A rational local energy for a Morse-like well

(a) A particle on the line has H = −d²/dx² + V with V = (1/4)e^(−3x) − 4e^(−x) (ħ²/2m = 1). E₀ is its lowest energy. Bound E₀ by Barta's inequality, with a polynomial factor in the positive function, and by a trial state.
(b) As in (a), with V = (1/4)e^(−3x) − 6e^(−x).
(c) As in (a), with V = (1/4)e^(−3x) − 16e^(−x).

Bounds are rounded outwards (lower ones down, upper ones up). Gaps and percentages come from the rounded numbers as printed.

(a) Put y = e^(−x) > 0, so that y′ = −y and V = y³/4 − 4y.

If ψ > 0 and U = Hψ/ψ, the energy of any gψ is ∫ψ²(g′² + Ug²), so E₀ ≥ inf U.

Take ψ = φ = y² e^(−y). Then
  ψ′/φ = y − 2
  ψ″/φ = y² − 5y + 4
  U = y³/4 − y² + y − 4
  U + 4 = y³/4 − y² + y = (1/4)y(y − 2)² ≥ 0
so E₀ ≥ −4.

Take ψ = (1 + 5y/6)φ with φ = y^(11/6) e^(−4y/3). Then
  ψ′/φ = 10y²/9 − 37y/36 − 11/6
  ψ″/φ = 40y³/27 − 152y²/27 + 101y/216 + 121/36
  U = (5y⁴/24 − 133y³/108 + 62y²/27 − 965y/216 − 121/36)/(1 + 5y/6)
  (5y + 6)(U + 11/3) = 5y⁴/4 − 133y³/18 + 124y²/9 − 305y/36 + 11/6 = (y − 5/2)²[(5/4)(y − 41/90)² + 37/3240] + 9/64 ≥ 0
so E₀ ≥ −11/3 > −3.667.

Upper bound. The mean energy of any trial state is at least E₀. Take ψ = φ = y^(7/3) e^(−4y/3), so that ψ′/φ = 4y/3 − 7/3. Averaging over the normalized φ², ⟨yⁿ⁺¹⟩/⟨yⁿ⟩ = (3n + 14)/8, so ⟨y⟩ = 7/4, ⟨y²⟩ = 119/32 and ⟨y³⟩ = 595/64. Then
  kinetic = ⟨16y²/9 − 56y/9 + 49/9⟩ = 119/18 − 98/9 + 49/9 = 7/6
  potential = ⟨y³/4 − 4y⟩ = 595/256 − 7 = −1197/256
and E₀ ≤ 7/6 − 1197/256 = −2695/768 < −3.509.

So −3.667 ≤ E₀ ≤ −3.509, a gap of 6.0% of the zero-point energy (2.64). Numerically (uncertified) E₀ ≈ −3.5193. On the same scale the lower bounds −4.000 and −3.667 miss it by 18% and 5.6%, and the upper by 0.39%.

(b) Put y = e^(−x) > 0, so that y′ = −y and V = y³/4 − 6y.

Take ψ = φ = y^(14/5) e^(−6y/5). Then
  ψ′/φ = 6y/5 − 14/5
  ψ″/φ = 36y²/25 − 198y/25 + 196/25
  U = y³/4 − 36y²/25 + 48y/25 − 196/25
  U + 25/3 = y³/4 − 36y²/25 + 48y/25 + 37/75 = (1/4)y(y − 3)² + (3/50)(y − 11/4)² + 19/480 ≥ 0
so E₀ ≥ −25/3 > −8.334.

Take ψ = (1 + 13y/10)φ with φ = y^(13/5) e^(−7y/5). Then
  ψ′/φ = 91y²/50 − 82y/25 − 13/5
  ψ″/φ = 637y³/250 − 3241y²/250 + 1021y/125 + 169/25
  U = (13y⁴/40 − 1149y³/500 + 1291y²/250 − 1771y/125 − 169/25)/(1 + 13y/10)
  (13y + 10)(U + 79/10) = 13y⁴/4 − 1149y³/50 + 1291y²/25 − 1949y/50 + 57/5 = (y − 3)²[(13/4)(y − 3/5)² + 31y/75 + 29/300] + y³/150 + 61y²/300 ≥ 0
so E₀ ≥ −79/10 = −7.9.

Upper bound. Take ψ = φ = y^(7/2) e^(−3y/2), so that ψ′/φ = 3y/2 − 7/2. Averaging over the normalized φ², ⟨yⁿ⁺¹⟩/⟨yⁿ⟩ = (n + 7)/3, so ⟨y⟩ = 7/3, ⟨y²⟩ = 56/9 and ⟨y³⟩ = 56/3. Then
  kinetic = ⟨9y²/4 − 21y/2 + 49/4⟩ = 14 − 49/2 + 49/4 = 7/4
  potential = ⟨y³/4 − 6y⟩ = 14/3 − 14 = −28/3
and E₀ ≤ 7/4 − 28/3 = −91/12 < −7.583.

So −7.900 ≤ E₀ ≤ −7.583, a gap of 8.5% of the zero-point energy (3.72). Numerically (uncertified) E₀ ≈ −7.5968. On the same scale the lower bounds −8.334 and −7.900 miss it by 20% and 8.2%, and the upper by 0.37%.

(c) Put y = e^(−x) > 0, so that y′ = −y and V = y³/4 − 16y.

Take ψ = φ = y^(13/2) e^(−3y/2). Then
  ψ′/φ = 3y/2 − 13/2
  ψ″/φ = 9y²/4 − 21y + 169/4
  U = y³/4 − 9y²/4 + 5y − 169/4
  U + 171/4 = y³/4 − 9y²/4 + 5y + 1/2 = (1/4)y(y − 23/5)² + (1/20)(y − 29/10)² + 159/2000 ≥ 0
so E₀ ≥ −171/4 = −42.75.

Take ψ = (1 + y)φ with φ = y^(19/3) e^(−5y/3). Then
  ψ′/φ = 5y²/3 − 17y/3 − 19/3
  ψ″/φ = 25y³/9 − 70y²/3 + 31y + 361/9
  U = (y⁴/4 − 91y³/36 + 22y²/3 − 47y − 361/9)/(1 + y)
  (y + 1)(U + 1136/27) = y⁴/4 − 91y³/36 + 22y²/3 − 133y/27 + 53/27 = (y − 14/3)²[(1/4)(y − 7/18)² + 47/1296] + 85/243 ≥ 0
so E₀ ≥ −1136/27 > −42.08.

Upper bound. Take ψ = φ = y^(38/5) e^(−9y/5), so that ψ′/φ = 9y/5 − 38/5. Averaging over the normalized φ², ⟨yⁿ⁺¹⟩/⟨yⁿ⟩ = (5n + 76)/18, so ⟨y⟩ = 38/9, ⟨y²⟩ = 19 and ⟨y³⟩ = 817/9. Then
  kinetic = ⟨81y²/25 − 684y/25 + 1444/25⟩ = 1539/25 − 2888/25 + 1444/25 = 19/5
  potential = ⟨y³/4 − 16y⟩ = 817/36 − 608/9 = −1615/36
and E₀ ≤ 19/5 − 1615/36 = −7391/180 < −41.06.

So −42.08 ≤ E₀ ≤ −41.06, a gap of 12% of the zero-point energy (8.19). Numerically (uncertified) E₀ ≈ −41.077. On the same scale the lower bounds −42.75 and −42.08 miss it by 20% and 12%, and the upper by 0.21%.